Proving Temple's hypothesis for ¹Σ⁺, ³Σ⁺ and ³Π in BeLiHe⁷⁺ (line with spacings R and 2R, R = 0.8 bohr)

Two electrons move in the continuum around fixed nuclei: He, Li and Be lie on a line in that order, with spacings R and 2R, where R = 0.8. In atomic units Ĥ = h₁ + h₂ + 1/r₁₂, with h = −∇²/2 − 2/r_He − 3/r_Li − 4/r_Be. Energies omit the nuclear repulsion, 6/0.8 + 12/1.6 + 8/2.4 ≈ 18.333. The point group is C∞v, of whose rotations about the z axis only multiples of 45° are used to sort the states. In each of the sectors ¹Σ⁺ (totally symmetric), ³Σ⁺ and ³Π (transforming like x), the levels are E₀ ≤ E₁ ≤ …, with each multiplet counted once. How much repulsion must a bound on E₁ keep for Temple's inequality to bound E₀?

Bounds are rounded outwards (lower ones and ρ down, upper ones up). Gaps and widths come from the printed numbers, and the gaps are rounded up.

For a normalized ψ of K symmetrized correlated Gaussians, λ = ⟨Ĥ⟩ is an upper bound and r = (Ĥ − λ)ψ is the residual. If λ < ρ ≤ E₁, then (Ĥ − E₀)(Ĥ − ρ) ≥ 0, which gives Temple's E₀ ≥ λ − ‖r‖²/(ρ − λ). Even with half its kinetic energy, h is certified to stay above −23. So with T the electrons' kinetic energy and any s > 0, Ĥ + c ≥ (T + s)/2 for c = 46 + s/2. Dividing the product by Ĥ + c discounts the residual's short wavelengths, and gives the weighted bound E₀ ≥ λ − μ(ρ + c)/(ρ − λ) for a certified μ ≥ 2⟨r|(T + s)⁻¹|r⟩. Both norms are rounded up far enough to cover the rounding of λ.

The states of h below −2.06 are counted by the eigenvalues above 1 of its Birman–Schwinger kernel. Expanding that in 1950 Sturmians, with a bound on the rest, shows that eigenvalue number 26 is at most 0.991, so there are only 25: 9×σ + 5×π + 2×δ + φ. Gaussian orbitals |i⟩ approximate those, and 5×σ + 3×π more, marked °, allow for correlation. Bounds on their residuals prove h ≥ Σ eᵢ|i⟩⟨i| − 2.06(1 − P), where P projects on all 36. These are the main ones used below, with their radius about the centre of charge, their mean inverse distance from each kind of centre (which shows where they sit) and their e:

orbital | √⟨r²⟩ | ⟨1/r_He⟩ | ⟨1/r_Li⟩ | ⟨1/r_Be⟩ | e
1σ | 1.12 | 0.43 | 0.66 | 3.94 | −10.757
2σ | 0.840 | 1.43 | 2.98 | 0.66 | −9.556
3σ | 1.28 | 1.93 | 1.30 | 0.67 | −6.115
1π | 1.26 | 0.70 | 0.96 | 0.77 | −4.975
4σ | 1.3 | 0.86 | 1.29 | 0.94 | −4.727
2π | 1.5 | 0.68 | 0.78 | 0.88 | −4.134
5σ | 1.9 | 0.40 | 0.51 | 1.07 | −3.985
6σ | 1.8 | 0.83 | 0.72 | 0.71 | −3.401
7σ | 2.4 | 0.71 | 0.63 | 0.48 | −2.911
4π | 2.3 | 0.50 | 0.55 | 0.55 | −2.711
5π | 2.8 | 0.41 | 0.46 | 0.49 | −2.318
10σ° | 1.8 | 1.41 | 0.77 | 1.93 | −1.819
8π° | 1.9 | 0.67 | 0.91 | 1.20 | −0.818

Without repulsion a configuration has its bare energy, the sum of its e. A state with an electron outside P is only known to lie above −10.757 − 2.06 = −12.817, a ceiling on every bound from these orbitals. Bazley's projection restores part of the repulsion: by Cauchy–Schwarz, 1/r₁₂ is at least the operator that is (Q r₁₂ Q)⁻¹ on a set Q of configurations and 0 elsewhere, so that replacement lowers every level. A bound is set either by an eigenvalue of the matrix inside Q or by something left outside. Q starts from the lowest two configurations. Each later step adds the lowest one outside if that holds the bound down, and otherwise the one that gains most at that step. The first few give a certificate: with their bare energies D on a diagonal and a rounded matrix M ≥ Q r₁₂ Q, completing squares in D + M⁻¹ − x leaves as many negative ones as there are eigenvalues below x. That is done with the exact M⁻¹ and shown rounded, without terms under 0.0005, and rounding M and x can leave it a little below the table's row for the same configurations. The conclusions use each table's last row, and not these short certificates. Each table also shows how far below λ the two bounds on E₀ fall with that ρ, rounded up.

¹Σ⁺ has 14·15/2 (σ⊗σ) + 8·9/2 (π⊗π) + 2·3/2 (δ⊗δ) + 1·2/2 (φ⊗φ) = 145 configurations. With K = 256 (18 s), λ = −19.746807, ‖r‖² = 1.13, s = 10, c = 51 and μ = 1.17×10⁻⁵.

added to Q | its bare energy | ρ set by | ρ | ρ − λ | Temple gap | weighted gap
nothing |  | 1σ 2σ | −20.313 | −0.566193 | no bound | no bound
(1σ)² | −10.757 − 10.757 = −21.514 | Q's matrix | −19.766 | −0.019193 | no bound | no bound
1σ 2σ | −10.757 − 9.556 = −20.313 | Q's matrix | −19.540 | 0.206807 | 5.47 | 0.001780
1σ 3σ | −10.757 − 6.115 = −16.872 | Q's matrix | −19.511 | 0.235807 | 4.80 | 0.001563
1σ 4σ | −10.757 − 4.727 = −15.484 | Q's matrix | −19.494 | 0.252807 | 4.47 | 0.001459
1σ 6σ | −10.757 − 3.401 = −14.158 | Q's matrix | −19.477 | 0.269807 | 4.19 | 0.001367
1σ 10σ° | −10.757 − 1.819 = −12.576 | Q's matrix | −19.457 | 0.289807 | 3.90 | 0.001274
all 145 |  | Q's matrix | −19.290 | 0.456807 | 2.48 | 0.000813

In this order it takes two configurations to lift ρ above λ. For the first three, with x = −19.514:

rows of M | rows of M⁻¹, to four decimals | diagonal of D + M⁻¹ − x
0.573  −0.163  −0.048 | 1.8052  0.1884  0.0763 | −0.1948
−0.163  1.701  −0.344 | 0.1884  0.6289  0.1135 | −0.1701
−0.048  −0.344  1.985 | 0.0763  0.1135  0.5253 | 3.1673

The quadratic form is about 3.167(v₃ + 0.024v₁ + 0.036v₂)² − 0.197(v₁ − 0.944v₂)² + 0.0012v₂². Outside Q nothing is below (2σ)² at −19.112, so E₁ ≥ −19.514, against the table's −19.511.

³Σ⁺ has 14·13/2 (σ⊗σ) + 8·7/2 (π⊗π) + 2·1/2 (δ⊗δ) = 120 configurations. With K = 256 (18 s), λ = −19.6758755, ‖r‖² = 1.07, s = 10, c = 51 and μ = 4.36×10⁻⁶.

added to Q | its bare energy | ρ set by | ρ | ρ − λ | Temple gap | weighted gap
nothing |  | 1σ 3σ | −16.872 | 2.8038755 | 0.382 | 0.0000531
1σ 2σ | −10.757 − 9.556 = −20.313 | 1σ 3σ | −16.872 | 2.8038755 | 0.382 | 0.0000531
1σ 3σ | −10.757 − 6.115 = −16.872 | Q's matrix | −16.358 | 3.3178755 | 0.323 | 0.0000456
1σ 4σ | −10.757 − 4.727 = −15.484 | Q's matrix | −16.337 | 3.3388755 | 0.321 | 0.0000453
1σ 6σ | −10.757 − 3.401 = −14.158 | Q's matrix | −16.331 | 3.3448755 | 0.320 | 0.0000452
1σ 7σ | −10.757 − 2.911 = −13.668 | Q's matrix | −16.326 | 3.3498755 | 0.320 | 0.0000452
1σ 5σ | −10.757 − 3.985 = −14.742 | Q's matrix | −16.323 | 3.3528755 | 0.320 | 0.0000451
all 120 |  | Q's matrix | −16.303 | 3.3728755 | 0.318 | 0.0000449

Dropping the repulsion already gives ρ > λ. For the first three, with x = −16.338:

rows of M | rows of M⁻¹, to four decimals | diagonal of D + M⁻¹ − x
1.753  −0.315  0.050 | 0.5871  0.0941  0.0090 | −3.3879
−0.315  2.010  −0.470 | 0.0941  0.5479  0.1524 | 0.0139
0.050  −0.470  1.659 | 0.0090  0.1524  0.6457 | 1.4997

The quadratic form is about −3.388(v₁ − 0.028v₂ − 0.003v₃)² + 1.500(v₃ + 0.102v₂)² + 0.0010v₂². Outside Q nothing is below 2σ 3σ at −15.671, so E₁ ≥ −16.338, against the table's −16.337.

³Π has 14·8 (σ⊗π) + 8·2 (π⊗δ) + 2·1 (δ⊗φ) = 130 configurations. With K = 256 (30 s), λ = −15.04417, ‖r‖² = 1.38, s = 10, c = 51 and μ = 3.72×10⁻⁵. This ψ also reaches ³Φ, which Bazley's bound puts above −12.817.

added to Q | its bare energy | ρ set by | ρ | ρ − λ | Temple gap | weighted gap
nothing |  | 1σ 2π | −14.891 | 0.15317 | 9.01 | 0.00877
1σ 1π | −10.757 − 4.975 = −15.732 | 1σ 2π | −14.891 | 0.15317 | 9.01 | 0.00877
1σ 2π | −10.757 − 4.134 = −14.891 | 2σ 1π | −14.531 | 0.51317 | 2.69 | 0.00265
2σ 1π | −9.556 − 4.975 = −14.531 | Q's matrix | −14.207 | 0.83717 | 1.65 | 0.00164
1σ 5π | −10.757 − 2.318 = −13.075 | Q's matrix | −14.194 | 0.85017 | 1.63 | 0.00162
1σ 4π | −10.757 − 2.711 = −13.468 | Q's matrix | −14.184 | 0.86017 | 1.61 | 0.00160
1σ 8π° | −10.757 − 0.818 = −11.575 | Q's matrix | −14.174 | 0.87017 | 1.59 | 0.00158
all 130 |  | Q's matrix | −14.128 | 0.91617 | 1.51 | 0.00150

Dropping the repulsion already gives ρ > λ. For the first three, with x = −14.208:

rows of M | rows of M⁻¹, to four decimals | diagonal of D + M⁻¹ − x
1.617  −0.419  0.015 | 0.6622  0.1689  0.0007 | −0.8618
−0.419  1.643  −0.065 | 0.1689  0.6528  0.0279 | −0.0302
0.015  −0.065  1.431 | 0.0007  0.0279  0.7001 | 0.3771

The quadratic form is about −0.862(v₁ − 0.196v₂ − 0.001v₃)² + 0.377(v₃ + 0.074v₂)² + 0.0008v₂². Outside Q nothing is below 2σ 2π at −13.690, so E₁ ≥ −14.208, against the table's −14.207.

Below, E₀ is enclosed by λ and the smallest gap. Separate Ritz calculations bound E₁ from above. The width of E₀'s enclosure is given relative to the ionization energy (the ion's ground energy, from a separate trial function, less this level's upper bound: −10.740 + 19.746 = 9.006 for ¹Σ⁺, −10.740 + 19.675 = 8.935 for ³Σ⁺, −10.740 + 15.044 = 4.304 for ³Π).

sector | leading configurations of E₀ → E₁ (uncertified) | E₀ | width | E₁ | E₁ − E₀
¹Σ⁺ | 1σ 2σ (81%) → (1σ)² (79%) | [−19.747620, −19.746807] | 0.0090% | [−19.29, −19.061] | [0.456, 0.687]
³Σ⁺ | 1σ 2σ (over 99%) → 1σ 3σ (98%) | [−19.6759204, −19.6758755] | 0.00050% | [−16.303, −16.269] | [3.372, 3.407]
³Π | 1σ 1π (94%) → 1σ 2π (91%) | [−15.04567, −15.04417] | 0.035% | [−14.128, −14.087] | [0.916, 0.959]

The second Ritz value of ψ's Gaussians, −16.266 in ³Σ⁺, is above E₁ and would be a false ρ. The lowest triplet is ³Σ⁺, as the same methods give ³Π ≥ −15.04567, ³Δ ≥ −13.402 and at least −12.817 in every other sector.